Anticommuting sets for the transverse-field Ising model on a graph of five sites and seven bonds

Each site has a spin ½ with Pauli matrices X, Y, Z, and a string is a product of these. Enclose the lowest eigenvalue E₀ of
  (a) H = Z₁Z₂ + Z₁Z₃ + Z₁Z₄ + Z₂Z₃ + Z₂Z₄ + Z₃Z₄ + Z₄Z₅ − 2X₁ − 2X₂ − 2X₃ − 2X₄ − 2X₅
  (b) H = −Z₁Z₂ − Z₁Z₃ − 2Z₁Z₄ − Z₂Z₃ − Z₂Z₄ − 2Z₃Z₄ − 2Z₄Z₅ − 5X₁ − 5X₂ − 5X₃ − 4X₄ − 4X₅

Bounds are rounded outwards (lower ones down, upper ones up). Percentages come from the rounded numbers as printed.

(a) Giving each term its own lowest eigenvalue, E₀ ≥ −17. These terms anticommute:
  Z₁Z₂ with X₁, X₂
  Z₁Z₃ with X₁, X₃
  Z₁Z₄ with X₁, X₄
  Z₂Z₃ with X₂, X₃
  Z₂Z₄ with X₂, X₄
  Z₃Z₄ with X₃, X₄
  Z₄Z₅ with X₄, X₅
A sum Σ aP of mutually anticommuting strings squares to Σ a², so it is at least −√(Σ a²). Splitting the terms into such groups,
  −2X₁ + Z₁Z₂ ≥ −√(4 + 1) = −√5
  −2X₂ + Z₂Z₃ ≥ −√(4 + 1) = −√5
  −2X₃ + Z₁Z₃ ≥ −√(4 + 1) = −√5
  −2X₄ + Z₁Z₄ ≥ −√(4 + 1) = −√5
  −2X₅ + Z₄Z₅ ≥ −√(4 + 1) = −√5
  Z₂Z₄ + Z₃Z₄ ≥ −2 (term by term)
and E₀ ≥ −2 − 5√5 ≥ −13.1804.

Putting a = ⟨P⟩ gives Σ⟨P⟩² ≤ 1 on any such set. These inequalities can be added with weights, even where the sets overlap. The weighted sets
  2 × {Z₁Z₂, X₁}
  1 × {Z₁Z₃, X₁}
  1 × {Z₁Z₃, X₃}
  2 × {Z₂Z₃, X₂}
  2 × {Z₁Z₄, X₄}
  1 × {Z₂Z₄, X₂}
  1 × {Z₂Z₄, X₄}
  2 × {Z₃Z₄, X₃}
  3 × {Z₄Z₅, X₅}
add up to 2⟨Z₁Z₂⟩² + 2⟨Z₁Z₃⟩² + 2⟨Z₁Z₄⟩² + 2⟨Z₂Z₃⟩² + 2⟨Z₂Z₄⟩² + 2⟨Z₃Z₄⟩² + 3⟨Z₄Z₅⟩² + 3⟨X₁⟩² + 3⟨X₂⟩² + 3⟨X₃⟩² + 3⟨X₄⟩² + 3⟨X₅⟩² ≤ 15. By Cauchy–Schwarz, with each squared coupling divided by its coefficient in that sum,
  ⟨H⟩² ≤ 15·(1/2 + 1/2 + 1/2 + 1/2 + 1/2 + 1/2 + 1/3 + 4/3 + 4/3 + 4/3 + 4/3 + 4/3) = 150,
so E₀ ≥ −5√6 ≥ −12.2475.

For an upper bound, take these blocks side by side (unnormalized, with Z = 1 on ↑):
  3|↑↑⟩ + 4|↑↓⟩ + 4|↓↑⟩ + 3|↓↓⟩ on sites 1 and 2, with ⟨X₁⟩ = ⟨X₂⟩ = 24/25, ⟨Z₁⟩ = ⟨Z₂⟩ = 0, ⟨Z₁Z₂⟩ = −7/25
  3|↑↑↑⟩ + 4|↑↑↓⟩ + 5|↑↓↑⟩ + 4|↑↓↓⟩ + 4|↓↑↑⟩ + 5|↓↑↓⟩ + 4|↓↓↑⟩ + 3|↓↓↓⟩ on sites 3, 4 and 5, with ⟨X₃⟩ = ⟨X₅⟩ = 32/33, ⟨Z₃⟩ = ⟨Z₄⟩ = 0, ⟨X₄⟩ = 31/33, ⟨Z₃Z₄⟩ = ⟨Z₄Z₅⟩ = −8/33
A term's mean is the product of its parts' means in the blocks. This gives ⟨H⟩ = −7/25 − 8/33 − 8/33 − 2·(24/25) − 2·(24/25) − 2·(32/33) − 2·(31/33) − 2·(32/33) = −8549/825 ≤ −10.3624.

Hence −12.2475 ≤ E₀ ≤ −10.3624, a gap of 18% of the trial energy's depth below the spectrum's mean (at 0). Numerically (uncertified) E₀ ≈ −10.6222, so the lower bound has 86% of the slack. In the numerical ground state the sets have Σ⟨P⟩² ≈ 0.94, 0.94, 0.94, 0.94, 0.88, 0.94, 0.88, 0.94, 1.00. Equality in the bound would need, among other things, ⟨Z₁Z₂⟩ ≈ −0.61, ⟨Z₁Z₃⟩ ≈ −0.61 and ⟨Z₂Z₃⟩ ≈ −0.61, where that state has −0.14, −0.14 and −0.14.

(b) Term by term, E₀ ≥ −33. Grouping the terms,
  −5X₁ − 2Z₁Z₄ ≥ −√(25 + 4) = −√29
  −5X₂ − Z₂Z₃ ≥ −√(25 + 1) = −√26
  −5X₃ − 2Z₃Z₄ ≥ −√(25 + 4) = −√29
  −4X₄ − Z₂Z₄ ≥ −√(16 + 1) = −√17
  −4X₅ − 2Z₄Z₅ ≥ −√(16 + 4) = −2√5
  −Z₁Z₂ − Z₁Z₃ ≥ −2 (term by term)
and E₀ ≥ −2 − 2√5 − √17 − √26 − 2√29 ≥ −26.4646.

The weighted sets
  2 × {Z₁Z₂, X₁}
  1 × {Z₁Z₂, X₂}
  2 × {Z₁Z₃, X₁}
  1 × {Z₁Z₃, X₃}
  3 × {Z₂Z₃, X₂}
  2 × {Z₁Z₄, X₁}
  4 × {Z₁Z₄, X₄}
  3 × {Z₂Z₄, X₂}
  6 × {Z₃Z₄, X₃}
  1 × {Z₄Z₅, X₄}
  5 × {Z₄Z₅, X₅}
add up to 3⟨Z₁Z₂⟩² + 3⟨Z₁Z₃⟩² + 6⟨Z₁Z₄⟩² + 3⟨Z₂Z₃⟩² + 3⟨Z₂Z₄⟩² + 6⟨Z₃Z₄⟩² + 6⟨Z₄Z₅⟩² + 6⟨X₁⟩² + 7⟨X₂⟩² + 7⟨X₃⟩² + 5⟨X₄⟩² + 5⟨X₅⟩² ≤ 30. By Cauchy–Schwarz,
  ⟨H⟩² ≤ 30·(1/3 + 1/3 + 4/6 + 1/3 + 1/3 + 4/6 + 4/6 + 25/6 + 25/7 + 25/7 + 16/5 + 16/5) = 4419/7,
so E₀ ≥ −25.1254.

For an upper bound, start from the state with X₁ = X₂ = X₃ = X₄ = X₅ = 1. With c = cos θ and s = sin θ, U = exp(iθG/2) has U†PU = cP + i·sPG if P anticommutes with G. Apply U in turn for
  G = Z₄Y₅, c₁ = 24/25, s₁ = 7/25
  G = Y₁Z₄, c₂ = 24/25, s₂ = 7/25
  G = Y₃Z₄, c₃ = 24/25, s₃ = 7/25
Only products of the fixed strings have nonzero means in the starting state, so ⟨Z₁Z₂⟩ = ⟨Z₂Z₃⟩ = ⟨Z₂Z₄⟩ = 0, ⟨Z₁Z₃⟩ = s₂s₃ = 49/625, ⟨Z₁Z₄⟩ = s₂ = 7/25, ⟨Z₃Z₄⟩ = s₃ = 7/25, ⟨Z₄Z₅⟩ = s₁ = 7/25, ⟨X₁⟩ = c₂ = 24/25, ⟨X₂⟩ = 1, ⟨X₃⟩ = c₃ = 24/25, ⟨X₄⟩ = c₁c₂c₃ = 13824/15625, ⟨X₅⟩ = c₁ = 24/25. This gives ⟨H⟩ = −49/625 − 2·(7/25) − 2·(7/25) − 2·(7/25) − 5·(24/25) − 5 − 5·(24/25) − 4·(13824/15625) − 4·(24/25) ≤ −23.7373.

Hence −25.1254 ≤ E₀ ≤ −23.7373, a gap of 5.8% of the trial energy's depth below the spectrum's mean (at 0). Numerically E₀ ≈ −24.0954, so the lower bound has 74% of the slack. In the ground state the sets have Σ⟨P⟩² ≈ 0.92, 0.96, 0.93, 0.93, 0.96, 0.97, 0.88, 0.97, 0.97, 0.86, 1.00. Equality in the bound would need, among other things, ⟨Z₄Z₅⟩ ≈ 0.40, ⟨X₁⟩ ≈ 1.00 and ⟨X₄⟩ ≈ 0.96, where that state has 0.26, 0.94 and 0.89.